Lowest level of a bridge between two quantum wells with 200 meV barriers

In this cross-section the outer rectangles reach to infinity. The inner columns are 4, 5 and 6 nm wide, and the inner row is 6 nm high.

  1   [2]   3   [4]   5
  6   [7]  [8]  [9]  10
 11  [12]  13  [14]  15

Brackets mark the well material, with V = 0 and effective mass m = 0.1. Elsewhere V = 200 meV and m = 0.1. Bound the lowest level E of −∇·c∇ + V in the plane, where c = (38.1/m) meV·nm², and its binding energy below the continuum of the quantum wells. Where is the coarse lower bound's slack?

Bounds, including those on the binding energy, are rounded outwards (lower ones down, upper ones up). Gaps and binding energies come from the printed bounds.

In meV and nm, c = 381.0 throughout. Motion along any one column or row costs at least that line's one-dimensional lowest level ε.

line | well widths | ε ≥
column 1, 6, 11 | no well | 200
column 2, 7, 12 | unbounded | 0
column 3, 8, 13 | 6 nm | 47.6
column 4, 9, 14 | unbounded | 0
column 5, 10, 15 | no well | 200
row 1, 2, 3, 4, 5 | 4 nm and 6 nm | 47.5
row 6, 7, 8, 9, 10 | 15 nm | 11.8
row 11, 12, 13, 14, 15 | 4 nm and 6 nm | 47.5

The outermost lines put the continuum's edge between 47.578 and 47.579. With ε as the potential along the other axis, and c throughout, the adiabatic bound is E ≥ 30.7 by columns and 32.6 by rows. Hard walls around a 6 nm strip give E ≤ 381.0×π²/36 ≤ 104.5, too high to show binding.

Hersch's method gives each shared border its own number p, and adds p∫ψ² over that border to the energy on one side and −p∫ψ² on the other, which changes nothing in total. Each rectangle then separates into intervals with these Robin coefficients at their ends (c∂ψ/∂n + pψ = 0), and E is at least the lowest rectangle's level. The table gives each interval's two coefficients and its ground state, with rounded constants and coordinates measured within the rectangle, and adds up the exact levels, each rounded down.

rectangle | x ends: ground state | y ends: ground state | level ≥
1 | (open, −240): exp(0.630x) | (−55, open): exp(−0.144y) | 200 − 151.2 − 8.0 = 40.8
2 | (240, 105): sin(0.401x + 0.57) | (−95, open): exp(−0.249y) | 61.3 − 23.7 = 37.6
3 | (−105, −170): cosh(0.476x − 0.66) | (−170, open): exp(−0.446y) | 200 − 86.3 − 75.9 = 37.8
4 | (170, 245): sin(0.336(6−x) + 0.48) | (−45, open): exp(−0.118y) | 42.9 − 5.4 = 37.5
5 | (−245, open): exp(−0.643x) | (−30, open): exp(−0.0787y) | 200 − 157.6 − 2.4 = 40.0
6 | (open, −260): exp(0.682x) | (55, 55): cos(0.205y − 0.61) | 200 − 177.5 + 15.9 = 38.4
7 | (260, −45): sin(0.184x + 0.26) | (95, 95): cos(0.257y − 0.77) | 12.9 + 25.1 = 38.0
8 | (45, −30): sinh(0.0366x + 0.32) | (170, 170): cos(0.317y − 0.95) | −0.6 + 38.3 = 37.7
9 | (30, 255): sin(0.252(6−x) + 0.36) | (45, 45): cos(0.187y − 0.56) | 24.2 + 13.3 = 37.5
10 | (−255, open): exp(−0.669x) | (30, 30): cos(0.156y − 0.47) | 200 − 170.7 + 9.2 = 38.5
11 | (open, −240): exp(0.630x) | (open, −55): exp(0.144y) | 200 − 151.2 − 8.0 = 40.8
12 | (240, 105): sin(0.401x + 0.57) | (open, −95): exp(0.249y) | 61.3 − 23.7 = 37.6
13 | (−105, −170): cosh(0.476x − 0.66) | (open, −170): exp(0.446y) | 200 − 86.3 − 75.9 = 37.8
14 | (170, 245): sin(0.336(6−x) + 0.48) | (open, −45): exp(0.118y) | 42.9 − 5.4 = 37.5
15 | (−245, open): exp(−0.643x) | (open, −30): exp(0.0787y) | 200 − 157.6 − 2.4 = 40.0

Hence E ≥ 37.5, set by rectangles 4, 9 and 14. Subdividing tightens this. Each row below uses the optimal p on its grid for the lower bound, and Rayleigh–Ritz with piecewise biquadratic functions for the upper one. Those end in exponential tails.

parts per inner side | per open side | numbers p | lower | upper | gap/binding | time
1 | 1 | 22 | 37.77 | 41.61 | 45% | 10 ms
2 | 2 | 104 | 38.64 | 39.45 | 9.6% | 20 ms
4 | 4 | 448 | 38.98 | 39.15 | 2.0% | 50 ms
8 | 8 | 1856 | 39.086 | 39.128 | 0.50% | 0.2 s
16 | 17 | 8068 | 39.116 | 39.127 | 0.13% | 1.2 s

It binds by 8.451 to 8.463 meV (the table divides by the first), where the adiabatic bound allows 15.0 and the certificate 10.1.

With undivided rectangles, the best p makes all 15 levels equal, and their Lagrange multipliers act as probabilities. On the best trial state the 15 inequalities have a total slack of 39.127 − 37.77 ≈ 1.4. The shares, uncertified, are:

rectangle | multiplier | trial probability | slack
9 | 30.7% | 34.0% | 15.7%
8 | 22.1% | 20.9% | 7.6%
4, 14 (each) | 16.9% | 15.5% | 13.3%
7 | 5.2% | 5.3% | 2.7%
3, 13 (each) | 1.9% | 2.1% | 20.9%
2, 12 (each) | 1.1% | 1.1% | 2.4%
10 | 0.7% | 0.9% | <0.1%
5, 15 (each) | 0.6% | 0.6% | 0.3%
the other three together | 0.3% | 0.3% | 0.2%